Certified correlations of a spin-½ Heisenberg strip with four sites and one hexagon per cell

Each cell n ∈ ℤ has spins aₙ, bₙ, cₙ and dₙ of length ½ (ħ = 1), and

H = Σₙ [aₙ·bₙ + aₙ·cₙ + dₙ·bₙ₊₁ + bₙ·aₙ₊₁ + cₙ·dₙ].

Bound the mean of O = bₙ·cₙ, averaged over n, in every ground state, and then other correlations.

Bounds, including those on probabilities, are rounded outwards (lower ones down, upper ones up). Widths and probabilities come from the printed bounds.

The spectrum of O runs from −0.75 to 0.25. A matrix-product state of bond dimension χ = 48 has energy at most U = −1.9877 per cell. A ground state of H is a trial state for H + tΣₙO, so if that operator's energy is at least L(t), then t⟨O⟩ ≥ L(t) − U.

For t = 0.5, that operator is the sum of the translates of

K = a₂·b₂ + a₂·c₂ + d₁·b₂ + b₁·a₂ + c₁·d₁ + 0.5 b₂·c₂.

The sectors of K begin at −2.082 for total spin 0, −2.088 for 1, −0.752 for 2 and 1.375 for 3. So ⟨O⟩ ≥ (−2.088 + 1.9877)/0.5 ≥ −0.201.

Averaged over translations, any state's density matrix on the consecutive sites a₁, b₁, c₁, d₁, a₂, b₂, c₂, d₂, a₃, b₃, c₃ (written a₁…c₃) has equal marginals on its first and last seven spins. Minimizing the energy over all such matrices, at round values of t picked with hindsight from the optimization below, gives:

t | L(t) | ⟨O⟩
−5 | −3.157 | ≤ 0.234
−2 | −2.451 | ≤ 0.232
−1 | −2.232 | ≤ 0.245
0.5 | −1.960 | ≥ 0.055
1 | −1.929 | ≥ 0.058
2 | −2.194 | ≥ −0.104

With t optimized for each side, and shown rounded, the interval closes as follows. Each row rests on separate certificates, which are not printed. Widths are fractions of the operator's spectral range.

best cluster tried of each length, by L(0) | L(0) | best t (lower, upper) | ⟨O⟩ | width | time
b₁…c₂ | −2.174 | 0.607, −22 | −0.149 to 0.249 | 40% | 0.05 s
b₁…d₂ | −2.162 | 0.794, −18 | −0.116 to 0.249 | 37% | 0.07 s
b₁…a₃ | −2.147 | 1.18, −11 | −0.069 to 0.247 | 32% | 0.1 s
a₁…a₃ | −2.069 | 0.859, −4.5 | 0.025 to 0.240 | 22% | 0.2 s
b₁…c₃ | −2.042 | 0.769, −2.7 | 0.056 to 0.232 | 18% | 0.7 s
a₁…c₃ | −2.037 | 0.75, −2.55 | 0.070 to 0.231 | 16% | 2 s

Without any U, a₁…c₃ allows −0.75 to 0.25; with U = −1.24999 (χ = 1), −0.471 to 0.25; with U = −1.764 (χ = 2), −0.152 to 0.25; with U = −1.936 (χ = 4), 0.008 to 0.244; with U = −1.977 (χ = 8), 0.056 to 0.235.

The same method bounds other means. The last two columns, from the density matrix that gives L(0) and from the trial state, are uncertified.

operator | spectral range | proved on a₁…c₃ | width | at L(0) | trial state
aₙ·bₙ | 1 | −0.528 to −0.162 | 37% | −0.358 | −0.393
aₙ·cₙ | 1 | −0.553 to −0.217 | 34% | −0.393 | −0.370
bₙ·aₙ₊₁ | 1 | −0.535 to −0.209 | 33% | −0.374 | −0.329
cₙ·dₙ | 1 | −0.659 to −0.338 | 32% | −0.521 | −0.527
bₙ·cₙ | 1 | 0.070 to 0.231 | 16% | 0.173 | 0.178
bₙ·dₙ | 1 | −0.319 to −0.036 | 28% | −0.177 | −0.185
aₙ·dₙ | 1 | 0.135 to 0.243 | 11% | 0.207 | 0.193
dₙ·cₙ₊₁ | 1 | −0.303 to 0.013 | 32% | −0.143 | −0.124
aₙ·aₙ₊₁ | 1 | 0.074 to 0.242 | 17% | 0.186 | 0.168

These averages over n have consequences. The spins cₙ and dₙ are entangled for at least some n, as −0.338 < −0.25, the limit for separable states, and form a singlet with mean probability 58.8 to 90.9%. The sign of ⟨dₙ·cₙ₊₁⟩ stays open.